Low levels of a Coulomb potential with an exponential well, bounded by tangent power laws

In the continuum in three dimensions, H = −½∇² + V(r) in atomic units, with V(r) = −1/r − 0.5e^(−r). A level (n,ℓ) has n radial nodes and angular momentum ℓ. Bound (0,0), (0,1), (1,0), (1,1), (0,3), (2,0), (1,2), (0,4) and (1,3), with errors relative to each level's binding energy.

Bounds are rounded outwards (lower ones down, upper ones up). Errors and gaps come from the printed numbers.

Here V′ = 1/r² + 0.5e^(−r) is positive, and V″ = −2/r³ − 0.5e^(−r). If V is a convex function of h(r), each tangent c + a h lies below V and bounds every level from below, by min–max. Concavity gives upper bounds. Any contact radius t is valid. The tables round the best t, and give the tangent's a and c, the level in the potential a h, and the bound that results. Errors are measured from the middle of the node count's intervals, in the last table.

For h = r², rV″ − V′ = −3/r² − 0.5(1 + r)e^(−r) is negative, so V is concave in h. Then a = 0.5/t³ + 0.25e^(−t)/t and c = −1.5/t − 0.25(2 + t)e^(−t). The oscillator gives E ≤ c + M√(0.5a), with M = 4n + 2ℓ + 3. This is best where t³V′ = t + 0.5t³e^(−t) equals 0.25M².
level | M | t | a | c | level of a h | upper | error
(0,0) | 3 | 1.78 | 0.11234 | −1.0021 | 0.7110 | −0.291 | 56%
(0,1) | 5 | 6 | 0.002418 | −0.2550 | 0.1739 | −0.081 | 44%
(1,0) | 7 | 12.2 | 0.0002755 | −0.1230 | 0.0822 | −0.040 | 72%
(1,1) | 9 | 20 | 0.00006250 | −0.07500 | 0.05031 | −0.0246 | 59%
(0,3) | 9 | 20 | 0.00006250 | −0.07500 | 0.05031 | −0.0246 | 21%
(2,0) | 11 | 30 | 0.00001852 | −0.05000 | 0.03347 | −0.0165 | 72%
(1,2) | 11 | 30 | 0.00001852 | −0.05000 | 0.03347 | −0.0165 | 48%
(0,4) | 11 | 30 | 0.00001852 | −0.05000 | 0.03347 | −0.0165 | 18%
(1,3) | 13 | 42 | 6.749×10⁻⁶ | −0.03571 | 0.02388 | −0.0118 | 41%

For h = −1/r^(3/2), rV″ + 5V′/2 = 0.5/r² − 0.25(2r − 5)e^(−r) is positive, so V is convex in h. Then a = √t (2 + t²e^(−t))/3 and c = (2t − 3)e^(−t)/6 − 1/(3t). By scaling, E ≥ c + 0.5ε(2a)⁴, where ε is a node-count bound for −∇² − 1/r^(3/2).
level | ε | t | a | c | level of a h | lower | error
(0,0) | −0.29863 | 0.64 | 0.5909 | −0.6720 | −0.2913 | −0.964 | 46%
(0,1) | −0.0026538 | 2.7 | 1.3638 | −0.09657 | −0.07344 | −0.171 | 18%
(1,0) | −0.011156 | 1.67 | 1.0877 | −0.1889 | −0.1249 | −0.314 | 122%
(1,1) | −0.00043492 | 6 | 1.70585 | −0.05184 | −0.02946 | −0.0813 | 35%
(0,3) | −0.000032362 | 14.8 | 2.5648 | −0.02252 | −0.01120 | −0.0338 | 8.1%
(2,0) | −0.0014003 | 3.6 | 1.4889 | −0.07347 | −0.05505 | −0.1286 | 114%
(1,2) | −0.000055882 | 12.4 | 2.34832 | −0.02687 | −0.01360 | −0.0405 | 28%
(0,4) | −0.0000080925 | 24 | 3.266 | −0.01389 | −0.00737 | −0.0213 | 6.5%
(1,3) | −0.000012278 | 20 | 2.981 | −0.01667 | −0.00776 | −0.0245 | 22%

For h = −1/√r, rV″ + 3V′/2 = (0.75 − 0.5r)e^(−r) − 0.5/r² is negative, so V is concave in h. Then a = 2/√t + t^(3/2) e^(−t) and c = 1/t + (t − 0.5)e^(−t). By scaling, E ≤ c + 0.5ε(2a)^(4/3), where ε is a node-count bound for −∇² − 1/√r.
level | ε | t | a | c | level of a h | upper | error
(0,0) | −0.43804 | 1.05 | 2.3283 | 1.1448 | −1.7031 | −0.558 | 15%
(0,1) | −0.28661 | 3.9 | 1.1686 | 0.3252 | −0.4445 | −0.119 | 18%
(1,0) | −0.2632 | 5.4 | 0.9173 | 0.2073 | −0.2956 | −0.088 | 38%
(1,1) | −0.2098 | 11.4 | 0.59278 | 0.08784 | −0.13163 | −0.0437 | 27%
(0,3) | −0.184 | 16.9 | 0.4865 | 0.05917 | −0.08870 | −0.0295 | 5.7%
(2,0) | −0.19755 | 13.7 | 0.54040 | 0.07301 | −0.10956 | −0.0365 | 39%
(1,2) | −0.17681 | 19.1 | 0.45763 | 0.05236 | −0.07856 | −0.0262 | 17%
(0,4) | −0.15917 | 26 | 0.392232 | 0.038462 | −0.057579 | −0.01911 | 4.5%
(1,3) | −0.15423 | 29 | 0.37139 | 0.03448 | −0.05187 | −0.0173 | 14%

A validated node count gives the true levels. They are shown with the gap between the best bounds above, the uncertified mean radius, and the local power 1 + rV″/V′ there:
level | E between | envelope gap | ⟨r⟩ | power
(0,0) | −0.6588 and −0.6587 | 62% | 1.30 | −0.87
(0,1) | −0.1444 and −0.1443 | 36% | 4.29 | −1.26
(1,0) | −0.1418 and −0.1417 | 159% | 5.34 | −1.21
(1,1) | −0.06010 and −0.06009 | 63% | 11.5 | −1.01
(0,3) | −0.03128 and −0.03127 | 14% | 18.0 | −1.00
(2,0) | −0.05997 and −0.05996 | 154% | 12.5 | −1.00
(1,2) | −0.03170 and −0.03169 | 45% | 20.6 | −1.00
(0,4) | −0.020001 and −0.020000 | 11% | 27.5 | −1.00
(1,3) | −0.020020 and −0.020019 | 36% | 31.4 | −1.00

Of the eight steps between these levels in order of energy, the envelopes prove (0,0) < (0,1), (1,0) < (1,1) and (0,3) < (1,3). Concavity in r² itself (Baumgartner–Grosse–Martin) puts (1,1) below (0,3), (2,0) below (1,2) and (1,2) below (0,4), in fact by 0.029, 0.028 and 0.012.